Barta bounds for the 3dπ level of MgH¹²⁺ at R = 2

An electron in ℝ³ has H = −½Δ − 12/r_A − 1/r_B in atomic units, with A and B fixed 2 apart. With ξ = (r_A+r_B)/2 and η = (r_B−r_A)/2, 3dπ is ρe^(iφ)f(ξ)g(η), in cylindrical ρ and φ, where f has no node and g has one node. We enclose its energy E without any integral.

Bounds are rounded outwards (lower ones down, upper ones up). Gaps come from the printed bounds.

For E = −(1/2)p², 2r_Ar_B(H−E) acts on fg as the sum of
X = −(ξ²−1)∂² − 4ξ∂ + p²(ξ²−1) − 26ξ and Y = −(1−η²)∂² + 4η∂ + p²(1−η²) − 22η.
X's lowest eigenvalue α and Y's second β grow with p and cancel at 3dπ, so α + β ≥ 0 at some p proves E ≥ −(1/2)p². Barta's inequality, applied between the nodes, keeps them within the ranges of Xf/f and Yg/g for trial functions with the right numbers of nodes. These ratios have poles unless Xf and Yg vanish at the nodes.

From below, take p = 4.155, t = (ξ−1)/(ξ+1) in [0,1), and f = (ξ+1)^(1.13) e^(−4.155ξ)h(t). Then Xf/f has the term (8.31×3.13 − 26)ξ ≥ 0.0103, and the rest is −11.6503 − 2.4069t − [t(1−t)²h″ + (2 − 16.36t − 2.26t²)h′]/h. Put h = exp(∫v dt) with v = 0.14. That makes the rest
−11.9303 − 0.1361t + 0.3556t² − 0.0196t³,
whose turning and end values are −11.9303 at t = 0, −11.9435 at 0.19 and −11.7304 at 1. Adding the ξ term's 0.0103, α ≥ −11.934.
Put g = (η−0.78)exp(∫v dη) with v = ℓ + (η−0.78)(0.26 − 0.25η), where ℓ ≈ 3.9837 has the least degree that makes Yg vanish at 0.78. Then Yg/g = 17.2640 − 22η − 17.2640η² − (1−η²)(14.7499 + 2.9406η − 1.6834η² − 0.2275η³ + 0.0625η⁴) + 4η(3.7809 + 0.455η − 0.25η²) − (−9.6945 − 8.4673η − 0.52η² + 0.5η³), the last bracket coming from differentiating the factor (η−0.78). That is
12.2087 − 1.3498η + 1.5093η² + 1.6681η³ − 1.7459η⁴ − 0.2275η⁵ + 0.0625η⁶,
whose turning and end values are 11.9438 at η = −1, 12.9960 at −0.60, 11.9653 at 0.35, 12.1886 at 0.87 and 12.1252 at 1. So β ≥ 11.943, α + β ≥ 0.009, and E ≥ −(1/2)(4.155)² ≥ −8.633. Here and below, coefficients are shown rounded, but each step and value uses the exact ones.

From above, take p = 4.137, and f = (ξ+1)^(1.1423) e^(−4.137ξ)h(t). Then Xf/f has the term (8.274×3.1423 − 26)ξ ≤ −0.0006098, and the rest is −11.7360 − 2.4471t − [t(1−t)²h″ + (2 − 16.2634t − 2.2846t²)h′]/h. Put h = exp(∫v dt) with v = 0.1319. That makes the rest
−11.9998 − 0.3194t + 0.3361t² − 0.0174t³,
whose turning and end values are −11.9998 at t = 0, −12.0776 at 0.49 and −12.0005 at 1. Adding the ξ term's −0.0006098, α ≤ −12.000.
Put g = (η−0.7788)exp(∫v dη) with v = ℓ + (η−0.7788)(0.1346 − 0.0588η), where ℓ ≈ 3.9586 has the least degree that makes Yg vanish at 0.7788. Then Yg/g = 17.1148 − 22η − 17.1148η² − (1−η²)(15.0321 + 1.2728η − 0.4207η² − 0.0212η³ + 0.0035η⁴) + 4η(3.8538 + 0.1804η − 0.0588η²) − (−9.8967 − 8.0348η − 0.2692η² + 0.1176η³)
= 11.9794 + 0.1772η − 0.6712η² + 0.9412η³ − 0.4241η⁴ − 0.0212η⁵ + 0.0035η⁶,
whose turning and end values are 9.7903 at η = −1, 11.9949 at 0.22, 11.9906 at 0.54, 11.9938 at 0.82 and 11.9847 at 1. So β ≤ 11.995, α + β ≤ −0.005, and E ≤ −(1/2)(4.137)² ≤ −8.557.

At p = 4.155, α's floor −11.934 becomes −14.05 without the coefficient 0.14. At p = 4.155, β's floor 11.943 becomes 5.32 with the node 0.78 at 0.73, 2.38 with the node 0.78 at 0.83, 10.09 without the coefficient 0.26 and 10.16 without the coefficient −0.25. Without (ξ+1)^(1.13), Xf/f would fall like −9.38ξ and give no bound.

Tuning p, the nodes and the polynomials in the two exponents, of the listed degrees in t and η, gives these bounds on E. It starts from a fit to the finite-difference results below. The slack is how far the floors lie under α and β at the true p.
degrees | lower | upper | gap/(−E) | slack under α, β | time
0, 1 | −11.4 | −8.4 | 35% | 2, 2 | 30 ms
0, 2 | −9.51 | −8.45 | 12% | 2, 0.5 | 40 ms
1, 3 | −8.604 | −8.559 | 0.52% | 0.002, 0.08 | 60 ms
1, 4 | −8.581 | −8.561 | 0.23% | 0.002, 0.01 | 80 ms
2, 5 | −8.5756 | −8.5741 | 0.017% | 0.0002, 0.003 | 60 ms
3, 7 | −8.574414 | −8.574355 | 0.00069% | <10⁻⁶, 0.0001 | 0.1 s
4, 9 | −8.5743740 | −8.5743723 | 2.0×10⁻⁵% | <10⁻⁶, 2×10⁻⁶ | 0.1 s

Finite differences, uncertified, give E ≈ −8.57437 and α = −β ≈ −12.01, with g vanishing at η ≈ 0.779.